Particular solutions in a notched octagon

The vertices are A(0, 0), B(4, 2), C(5, 0), D(8, 3), E(10, 9), F(6, 9), G(4, 8) and H(2, 5), anticlockwise. Enclose the lowest eigenvalues of the continuum −∇² with hard walls.

Bounds are rounded outwards (lower ones down, upper ones up), and the relative error ε is rounded up.

In polar coordinates about a corner, with θ = 0 on the next side and continuous across the polygon, write [ν] = J_ν(0.674r) sin νθ. If ν is a multiple of 180°/angle, this vanishes on both adjacent sides. The sum u of the terms below solves −∇²u = 0.674²u exactly, and is fitted to be small on the walls. Every fit starts from an accurate finite-element estimate of the level.

corner | angle | terms | r, θ at (5.5, 5) | value there
A | 41.63° | 1.48[4.323] | 7.433, 15.7° | 0.491
B | 270° | 0.89[2/3] + 0.14[4/3] + 0.14[2] + 0.16[8/3] | 3.354, 126.9° | 0.368
C | 71.57° | −0.68[2.515] | 5.025, 39.3° | −0.301
D | 153.43° | 1.52[1.173] + 0.57[2.346] | 3.202, 69.8° | 0.886
E | 71.57° | 0.07[2.515] | 6.021, 41.6° | 0.030
F | 153.43° | −0.05[1.173] − 0.42[2.346] | 4.031, 56.3° | −0.148
G | 150.26° | 0.26[1.198] − 0.3[2.396] | 3.354, 60.3° | 0.083
H | 168.11° | −0.43[1.071] + 0.61[2.141] | 3.500, 111.8° | −0.405

side | u at its midpoint, corner by corner | proved bound on its size along the side
AB | 0.1552 − 0.2527 − 0.0189 + 0.0684 − 0.0716 + 0.1178 = −0.0018 | 0.013
BC | −0.137 + 0.090 − 0.009 + 0.005 − 0.125 + 0.154 = −0.022 | 0.024
CD | −0.3767 + 0.4296 + 0.0013 − 0.0117 − 0.1148 + 0.0816 = 0.0093 | 0.014
DE | 0.1336 − 0.3402 − 0.0920 + 0.1538 + 0.1654 − 0.0189 = 0.0017 | 0.0083
EF | −0.054 − 0.281 + 0.109 + 0.169 + 0.092 − 0.019 = 0.016 | 0.028
FG | 0.279 − 0.293 − 0.011 + 0.133 + 0.008 − 0.092 = 0.024 | 0.032
GH | 0.112 + 0.092 − 0.096 + 0.002 + 0.013 − 0.091 = 0.032 | 0.032
HA | 0.158 + 0.288 − 0.405 − 0.021 + 0.003 − 0.027 = −0.004 | 0.025

On the disc of radius 2.9 about (5.5, 5), the angular mean of u is 1.004 J₀(0.674r), whose square integrates to 1.004²π×2.9²(J₀² + J₁²), with J₀ = 0.250 and J₁ = 0.579 at the rim. So ‖u‖ ≥ 3.25. Then ε = (wall maximum)√area/‖u‖ ≤ 0.032√49.5/3.25 ≤ 0.070, and Moler–Payne puts a level between 0.674²/(1 ± ε), in [0.424, 0.489]. It is λ₁, since finite elements prove λ₂ ≥ 0.918. Longer sums, with the wavenumber refitted, give:

terms | relative error ε | lower | upper | time
16 | 0.059 | 0.430 | 0.485 | 0.4 s
24 | 0.022 | 0.448 | 0.469 | 0.5 s
32 | 0.0021 | 0.4578 | 0.4598 | 0.4 s
40 | 0.00040 | 0.45858 | 0.45896 | 0.5 s
48 | 4.9×10⁻⁵ | 0.458743 | 0.458789 | 0.7 s

With one corner left out and all 32 terms placed at the others, ε is 0.44 without B (ν = 2/3), 0.044 without D (ν = 1.173), 0.033 without G (ν = 1.198), 0.029 without F (ν = 1.173), 0.020 without H (ν = 1.071), 0.0031 without C (ν = 2.515), 0.0031 without E (ν = 2.515) and 0.0025 without A (ν = 4.323).

Higher levels are enclosed in the same way, and numbered by finite-element bounds on their neighbours.

level | the one before ≤ | the next ≥ | ε, 48 terms | enclosure
2 | 0.459 | 1.32 | 0.00044 | 0.92864 to 0.92946
3 | 0.930 | 1.54 | 0.00020 | 1.34272 to 1.34327
4 | 1.35 | 1.94 | 0.0012 | 1.5664 to 1.5703